A one-dimensional mixture of four Fermi gases with contact repulsion

Spinless particles fill an infinite line, with ħ = 1, total density 1 and pair potentials λc δ(x − x′). We bound the ground-state energy per particle, E, at λ = 0.05, 0.2, 1 and 2.

Species | Density | Mass | c with A | c with B | c with C | c with D
A (fermion) | 0.2 | 1 | – | 1 | 2 | 0
B (fermion) | 0.5 | 0.5 | 1 | – | 1 | 2
C (fermion) | 0.1 | 2 | 2 | 1 | – | 3
D (fermion) | 0.2 | 1 | 0 | 2 | 3 | –

Bounds on E and e(γ) are rounded outwards (lower ones down, upper ones up). Gaps come from the printed numbers.

A Lieb–Liniger gas of density n, inverse mass μ and coupling g has the energy density μn³e(γ)/2, with γ = g/(μn). Here e rises from γ at weak coupling to π²/3, and is enclosed from its integral equation, at the unrounded γ. The lowest state of any symmetry is bosonic, so this is a lower bound for any set of species that share μ and g. Split H into such pieces, where the μ's of those that hold a species add to at most its 1/mass, and the g's of those that hold a pair to at most its λc. The pieces' energies add to a lower bound. Like fermions never meet, so their coupling counts as ∞.

λ | Piece | n | μ | g | γ | e(γ) ≥ | Energy
0.05 | BCD | 0.8 | 0.014 | 0.05 | 4.46 | 1.6750 | 0.006003
0.05 | AB | 0.7 | 0.01 | 0.05 | 7.14 | 2.0583 | 0.003530
0.05 | AC | 0.3 | 0.055 | 0.1 | 6.06 | 1.9267 | 0.001431
0.05 | BD | 0.7 | 0.01 | 0.05 | 7.14 | 2.0583 | 0.003530
0.05 | CD | 0.3 | 0.055 | 0.1 | 6.06 | 1.9267 | 0.001431
0.05 | A | 0.2 | 0.935 | ∞ | ∞ | 3.2898 | 0.012304
0.05 | B | 0.5 | 1.966 | ∞ | ∞ | 3.2898 | 0.404234
0.05 | C | 0.1 | 0.376 | ∞ | ∞ | 3.2898 | 0.000618
0.05 | D | 0.2 | 0.921 | ∞ | ∞ | 3.2898 | 0.012120
So E ≥ 0.4452.
0.2 | BCD | 0.8 | 0.054 | 0.2 | 4.63 | 1.705 | 0.0236
0.2 | AB | 0.7 | 0.041 | 0.2 | 6.97 | 2.038 | 0.0143
0.2 | AC | 0.3 | 0.22 | 0.4 | 6.06 | 1.926 | 0.0057
0.2 | BD | 0.7 | 0.041 | 0.2 | 6.97 | 2.038 | 0.0143
0.2 | CD | 0.3 | 0.22 | 0.4 | 6.06 | 1.926 | 0.0057
0.2 | A | 0.2 | 0.739 | ∞ | ∞ | 3.289 | 0.0097
0.2 | B | 0.5 | 1.864 | ∞ | ∞ | 3.289 | 0.3832
0.2 | C | 0.1 | 0.006 | ∞ | ∞ | 3.289 | 0.00001
0.2 | D | 0.2 | 0.685 | ∞ | ∞ | 3.289 | 0.0090
So E ≥ 0.465.
1 | BCD | 0.8 | 0.25 | 1 | 5.00 | 1.768 | 0.1132
1 | AB | 0.7 | 0.21 | 1 | 6.80 | 2.019 | 0.0727
1 | AC | 0.3 | 0.12 | 2 | 55.6 | 3.065 | 0.0050
1 | BD | 0.7 | 0.21 | 1 | 6.80 | 2.019 | 0.0727
1 | CD | 0.3 | 0.122 | 2 | 54.6 | 3.061 | 0.0050
1 | A | 0.2 | 0.67 | ∞ | ∞ | 3.289 | 0.0088
1 | B | 0.5 | 1.33 | ∞ | ∞ | 3.289 | 0.2734
1 | C | 0.1 | 0.008 | ∞ | ∞ | 3.289 | 0.00001
1 | D | 0.2 | 0.418 | ∞ | ∞ | 3.289 | 0.0055
So E ≥ 0.556.
2 | ABC | 0.8 | 0.47 | 2 | 5.32 | 1.819 | 0.219
2 | AC | 0.3 | 0.007 | 2 | 952 | 3.276 | 0.0003
2 | BD | 0.7 | 0.82 | 4 | 6.97 | 2.038 | 0.287
2 | CD | 0.3 | 0.0206 | 6 | 971 | 3.276 | 0.001
2 | A | 0.2 | 0.523 | ∞ | ∞ | 3.289 | 0.007
2 | B | 0.5 | 0.71 | ∞ | ∞ | 3.289 | 0.146
2 | C | 0.1 | 0.0024 | ∞ | ∞ | 3.289 | 4×10⁻⁶
2 | D | 0.2 | 0.1594 | ∞ | ∞ | 3.289 | 0.002
So E ≥ 0.66.

From above, a group of species shares one Lieb–Liniger wavefunction, with μ averaged over its particles and g over its pairs. Groups that overlap are independent, and add the mean field λc n n′ for each two of their species.

λ | Group | n | μ | g | γ | e(γ) ≤ | Energy
0.05 | A | 0.2 | 1 | ∞ | ∞ | 3.290 | 0.01316
0.05 | B | 0.5 | 2 | ∞ | ∞ | 3.290 | 0.41125
0.05 | C | 0.1 | 0.5 | ∞ | ∞ | 3.290 | 0.00082
0.05 | D | 0.2 | 1 | ∞ | ∞ | 3.290 | 0.01316
Mean field adds 0.02250, so E ≤ 0.4609.
0.2 | A | 0.2 | 1 | ∞ | ∞ | 3.290 | 0.0132
0.2 | B | 0.5 | 2 | ∞ | ∞ | 3.290 | 0.4113
0.2 | C | 0.1 | 0.5 | ∞ | ∞ | 3.290 | 0.0008
0.2 | D | 0.2 | 1 | ∞ | ∞ | 3.290 | 0.0132
Mean field adds 0.0900, so E ≤ 0.529.
1 | A | 0.2 | 1 | ∞ | ∞ | 3.290 | 0.0132
1 | B | 0.5 | 2 | ∞ | ∞ | 3.290 | 0.4113
1 | CD | 0.3 | 5/6 | ∞ | ∞ | 3.290 | 0.0370
Mean field adds 0.3900, so E ≤ 0.852.
2 | A | 0.2 | 1 | ∞ | ∞ | 3.290 | 0.013
2 | B | 0.5 | 2 | ∞ | ∞ | 3.290 | 0.411
2 | CD | 0.3 | 5/6 | ∞ | ∞ | 3.290 | 0.037
Mean field adds 0.780, so E ≤ 1.25.

Method | λ = 0.05 | λ = 0.2 | λ = 1 | λ = 2
E ≥, pieces of one species (0.09 s per λ) | 0.4383 | 0.438 | 0.438 | 0.43
E ≥, pieces of up to two species (0.08 s) | 0.4443 | 0.462 | 0.536 | 0.62
E ≥, pieces of up to three species (0.2 s) | 0.4452 | 0.465 | 0.556 | 0.66
E ≥, pieces of up to four species (0.1 s) | 0.4452 | 0.465 | 0.556 | 0.66
E ≤, all independent | 0.4609 | 0.529 | 0.889 | 1.34
E ≤, one group | 2.3852 | 2.386 | 2.386 | 2.39
E ≤, all apart | 2.2459 | 2.246 | 2.246 | 2.25
E ≤, best grouping | 0.4609 | 0.529 | 0.852 | 1.25
best gap/upper bound | 3.4% | 12% | 35% | 47%